Completing the square for an oscillator with a non-polynomial term in three dimensions

A particle in three dimensions has H = −∇² + V with V = r²/4 − 10/(1 + r²) + 6/(1 + r²)² (ħ²/2m = 1). E₀ is its lowest energy with angular momentum ℓ = 3. Bound E₀ from below by factorizing H, and from above by a trial state.

Bounds are rounded outwards (lower ones down, upper ones up). Gaps, and the percentages by which bounds miss, come from the rounded numbers as printed.

Writing ψ = r³Yf(r), with Y a spherical harmonic, makes f a radial function in 9 dimensions, with ∇²f = f″ + 8f′/r and weight r⁸. Put y = 1/(1 + r²) ∈ (0, 1], so that y′ = −2ry², r² = 1/y − 1 and V = 1/(4y) − 1/4 − 10y + 6y².

For real W(r), integrating ‖f′ + Wf‖² by parts gives H = A†A + U, with A = d/dr + W and U = V + div W − W², where div W = W′ + 8W/r. As A†A ≥ 0, E₀ ≥ inf U, and a number lies under U if the difference can be written with no negative term.

With W = ary, U = 1/(4y) − 1/4 + (−a² + 7a − 10)y + (a² + 2a + 6)y², and inf U is largest near a = 4.28. For W = 4ry,
  div W = 28y + 8y² and W² = 16y − 16y²
  U = 1/(4y) − 1/4 + 2y + 30y²
  y(U − 19/8) = 1/4 − 21y/8 + 2y² + 30y³ = (y − 3/20)²(11 + 30y) + 1/400 ≥ 0
so E₀ ≥ 19/8 > 2.37.

With W = r(a + by), U = (1/4 − a²)/y + a² − 2ab + 9a − 1/4 + (2ab − b² + 7b − 10)y + (b² + 2b + 6)y², and inf U is largest near a = 0.500 and b = 1.04. For W = r(1/2 + y),
  div W = 9/2 + 7y + 2y² and W² = 1/(4y) + 3/4 − y²
  U = 7/2 − 3y + 9y²
  U − 13/4 = 1/4 − 3y + 9y² = 9(y − 1/6)² ≥ 0
so E₀ ≥ 13/4 = 3.25.

With W = r(a + by + ky²), U = (1/4 − a²)/y + a² − 2ab + 9a − 1/4 + (2ab − 2ak − b² + 7b − 10)y + (2ak + b² − 2bk + 2b + 5k + 6)y² + (2bk − k² + 4k)y³ + k²y⁴, and inf U is largest near a = 0.500, b = 1.11 and k = −0.805. For W = r(1/2 + 17y/15 − 4y²/5),
  div W = 9/2 + 119y/15 − 26y²/15 − 16y³/5 and W² = 1/(4y) + 53/60 − 146y/225 − 517y²/225 + 184y³/75 − 16y⁴/25
  U = 101/30 − 319y/225 + 1477y²/225 − 424y³/75 + 16y⁴/25
  U − 82/25 = (y − 1/8)²[(1 − y)(364/75 − 16y/25) + 1751/58500] + (484/1625)(y − 197/1056)² ≥ 0
so E₀ ≥ 82/25 = 3.28.

Upper bound. The mean energy of any trial state is at least E₀. The state f = y^a has ⟨yⁿ⁺¹⟩/⟨yⁿ⟩ = (4a + 2n − 9)/(2(2a + n)), and kinetic energy 9a(4a − 9)/(2(2a + 1)). So ⟨H⟩ = 9a(4a − 9)/(2(2a + 1)) + (2a − 1)/(2(4a − 11)) − 1/4 − 5(4a − 9)/(2a) + 3(4a − 9)(4a − 7)/(4a(2a + 1)), which has a minimum near a = 3.05, and a = 3 gives E₀ ≤ 81/14 + 5/2 − 1/4 − 5/2 + 15/28 = 85/14 < 6.08.

A more flexible state does better. Take f = (1 − 3y/2)φ with φ = y^(7/2), so that f′/φ = r(27y²/2 − 7y). Averaging over the normalized φ², ⟨yⁿ⁺¹⟩/⟨yⁿ⟩ = (2n + 5)/(2(n + 7)), so ⟨1/y⟩ = 4, ⟨y⟩ = 5/14, ⟨y²⟩ = 5/32, ⟨y³⟩ = 5/64 and ⟨y⁴⟩ = 11/256. Then
  norm = ⟨1 − 3y + 9y²/4⟩ = 1 − 15/14 + 45/128 = 251/896
  kinetic = ⟨49y − 238y² + 1485y³/4 − 729y⁴/4⟩ = 35/2 − 595/16 + 7425/256 − 8019/1024 = 1521/1024
  potential = ⟨1/(4y) − 1 − 139y/16 + 567y²/16 − 81y³/2 + 27y⁴/2⟩ = 1 − 1 − 695/224 + 2835/512 − 405/128 + 297/512 = −67/448
and E₀ ≤ (1521/1024 − 67/448)/(251/896) = 9575/2008 < 4.77.

So 3.28 ≤ E₀ ≤ 4.77, a gap of 20% of the height above the bottom of the well (7.42). Numerically (uncertified) E₀ ≈ 3.301. On the same scale the lower bounds 2.37, 3.25 and 3.28 miss it by 13%, 0.69% and 0.28%, and the upper bounds 6.08 and 4.77 by 37% and 20%. In the numerical state, and for the last W, ⟨A†A⟩ makes up 2% of E₀ − 82/25 and ⟨U − 82/25⟩ the other 98%.